Weighted clusters for a compass-type model on the stacked honeycomb lattice, K = (−1, −1)

Spins 1/2 with Pauli matrices σ = (X, Y, Z) sit on the infinite stacked honeycomb lattice (identical layers directly above each other). Its 3D cell has four sites (A1 to A4), and A4(−1,0,0) is A4 shifted by (−1,0,0) cells. Each cell's ten bonds form two symmetry classes:
class 1, K₁ = −1: x-bonds A1–A4, A1–A4(−1,0,0), A1–A4(0,−1,0), A2–A3, A2–A3(−1,0,0), A2–A3(0,−1,0) (in a layer, making sheets)
class 2, K₂ = −1: y-bonds A1–A2(0,0,1), A3–A4; z-bonds A1–A2, A3–A4(0,0,−1) (between layers, making chains)
H = Σ K σᵞᵢσᵞⱼ counts each bond once. Here γ is the bond's own axis. Bound the ground-state energy per site, e.

Bounds are rounded outwards (lower ones down, upper ones up), and a tiny safety margin can shift even round values. Gaps and percentages come from the printed numbers.

Let k₁, k₂ be the means of ⟨σᵞσᵞ⟩ over each class. Then e = −1.5 k₁ − k₂. A symmetry that permutes the bonds' axes permutes X, Y and Z with them, by a rotation that includes time reversal if the permutation is odd. A site's half of its bonds splits by axis into anticommuting sums, with norms (1.5, 0.5, 0.5) at A1. Their squares add, so e ≥ −√(1.5² + 0.5² + 0.5²) ≥ −1.6584.

Any state bounds e from above. These repeat a unit along the given cell vectors, perhaps with commuting or disjoint gates on top, so that interval arithmetic can evaluate them on the infinite lattice.
optimized unit | repeated by | e ≤
four unentangled spins | (1,0,0) (0,1,0) (0,0,1) | −1.5 + 10⁻⁶
four spins with 10 commuting gates exp(−iθSᶻSᶻ), one a bond, in local axes | (1,0,0) (0,1,0) (0,0,1) | −1.5821
one 16-site cluster | (1,0,1) (1,−1,−1) (0,2,0) | −1.5622
one 16-site cluster joined by four 4-site gates | (1,0,1) (1,−1,−1) (0,2,0) | −1.5829

For Anderson's cluster bound, spread one cell's total couplings, −6 for k₁ and −4 for k₂, over the matching terms in a cluster, to make an operator W. Averaged over its symmetry copies, ⟨W⟩ = 4e in the ground state, so e ≥ λ/4 for its lowest eigenvalue λ. The weights can be tuned, and other terms added with weights that cancel over equivalent places, since neither changes that average. These are six of 42 clusters tried with tuned weights, each the best trade-off of bound and simplicity in its size range, except V, picked as a weaker contrast:
I, A1 with three of its five neighbours: A1, A4, A2, A2(0,0,1)
II, A1 with its five neighbours: A1, A2, A2(0,0,1), A4, A4(−1,0,0), A4(0,−1,0)
III, A1 with four of its five neighbours and four further sites: A1, A4(−1,0,0), A4(0,−1,0), A2, A2(0,0,1), A3(−1,0,0), A3(0,−1,0), A3(−1,0,1), A3(0,−1,1)
IV, A1 with its five neighbours and four further sites: A1, A4, A4(−1,0,0), A4(0,−1,0), A2, A2(0,0,1), A3(−1,0,0), A3(0,−1,0), A3(−1,0,1), A3(0,−1,1)
V, a class-2 bond with its eight neighbours: A1, A2(0,0,1), A2, A1(0,0,1), A4, A3(0,0,1), A4(−1,0,0), A4(0,−1,0), A3(−1,0,1), A3(0,−1,1)
VI, A1 with its five neighbours and six further sites: A1, A2, A2(0,0,1), A4, A4(−1,0,0), A4(0,−1,0), A3, A3(−1,0,0), A3(0,−1,0), A3(0,0,1), A3(−1,0,1), A3(0,−1,1)

The table has certified lower bounds on e, with the number of free weights in brackets. The gap is from a row's best bound to the best trial state's energy, relative to that energy's magnitude, 1.5829.
cluster | sites | bonds by class | equal weights | tuned weights | added pair terms | added four-site terms | gap | seconds
I | 4 | 1+2 | −1.6584 | none free | −1.6584 (1) | none free | 4.8% | 0.1
II | 6 | 3+2 | −1.6584 | none free | −1.6584 (1) | none free | 4.8% | 0.2
III | 9 | 6+6 | −1.6580 | −1.5987 (2) | −1.5985 (15) | not run | 0.99% | 0.4
IV | 10 | 7+6 | −1.6514 | −1.5895 (3) | −1.5888 (25) | not run | 0.37% | 2
V | 10 | 6+6 | −1.6396 | −1.6157 (2) | −1.6157 (13) | −1.6139 (68) | 2.0% | 2
VI | 12 | 9+8 | −1.6591 | −1.5877 (2) | −1.5877 (15) | not run | 0.30% | 3
On VI, tuned weights close 94% of the gap from −1.6591 and added pair terms none. The 9 sites of III beat the 10 of V by 0.0154.

Number the sites of IV from 1 to 10. Each row's terms share its weight evenly.
for | terms | equal weight | mean in a ground state of that W | tuned weight
k₁ | 1–2 | −6/7 | 0.961 | −0.3
k₁ | 1–3, 1–4 | −12/7 | 0.843 | −5.7
k₁ | 5–7, 5–8, 6–9, 6–10 | −24/7 | 0.920 | 0
k₂ | 1–5, 1–6 | −4/3 | 0.179 | −2.1
k₂ | 3–7, 3–9, 4–8, 4–10 | −8/3 | 0.354 | −1.9
Equal weights let k₁ be 0.843 on 1–3 but 0.961 on the equivalent 1–2. Tuning gives these two terms the weights −2.9 and −0.30, and both means become 0.933 in a mixture of the tuned W's lowest states. With these rounded weights, interval Cholesky factorization proves W ≥ −6.3580, so e ≥ −1.5895.

That optimum still tells apart operators that the lattice makes equivalent. Added terms equalize the set below, the best of up to four tried, using two of the 22 further free weights.
added terms | mean beforehand | weight
X₂X₃, X₂X₄ | 0.937 | 0.85
X₃X₄ | 0.929 | −0.85
X₇X₈, X₉X₁₀ | 0.915 | 0
The five earlier weights are now −1.15, −4.85, 0, −2.11, −1.89. With this rounding, W ≥ −6.3549, so e ≥ −1.5888, a gain of 0.0007.

The best lower bound is the table's entry for VI with tuned weights, whose certificate isn't printed. So −1.5877 ≤ e ≤ −1.5829, which is 0.0829 to 0.0877 below the unentangled state's −1.5. Diagonalizing 16 sites with periods (1,0,1) (1,0,−1) (1,−2,0) gives an uncertified −1.5839.
uncertified mean | optimum of cluster VI | best trial state | difference × coefficient in e
k₁ | 0.9355 | 0.9452 | −0.0146
k₂ | 0.1844 | 0.1651 | 0.0193
The last column adds up to 0.0047, which differs from cluster VI's gap of 0.0048 owing to rounding.

Retuning cluster IV, without added terms, at other values of K₂ gives these bounds, beside its uncertified means:
K₂ | e ≥ | k₁ | k₂
−1.75 | −1.7989 | 0.77 | 0.37
−1.5 | −1.7140 | 0.83 | 0.31
−1.25 | −1.6442 | 0.89 | 0.25
−0.75 | −1.5490 | 0.96 | 0.14
−0.5 | −1.5213 | 0.99 | 0.09
0 | −1.5001 | 1.00 | 0.00
Used as a trial state at another K₂, the original ground state has energy e + (k₂)(K₂ + 1), which can't be below that row's bound. Since e ≤ −1.5829, K₂ = −0.75 gives k₂ ≥ (−1.5490 + 1.5829)/0.25 ≥ 0.135 and K₂ = −1.25 gives k₂ ≤ (−1.6442 + 1.5829)/(−0.25) ≤ 0.246.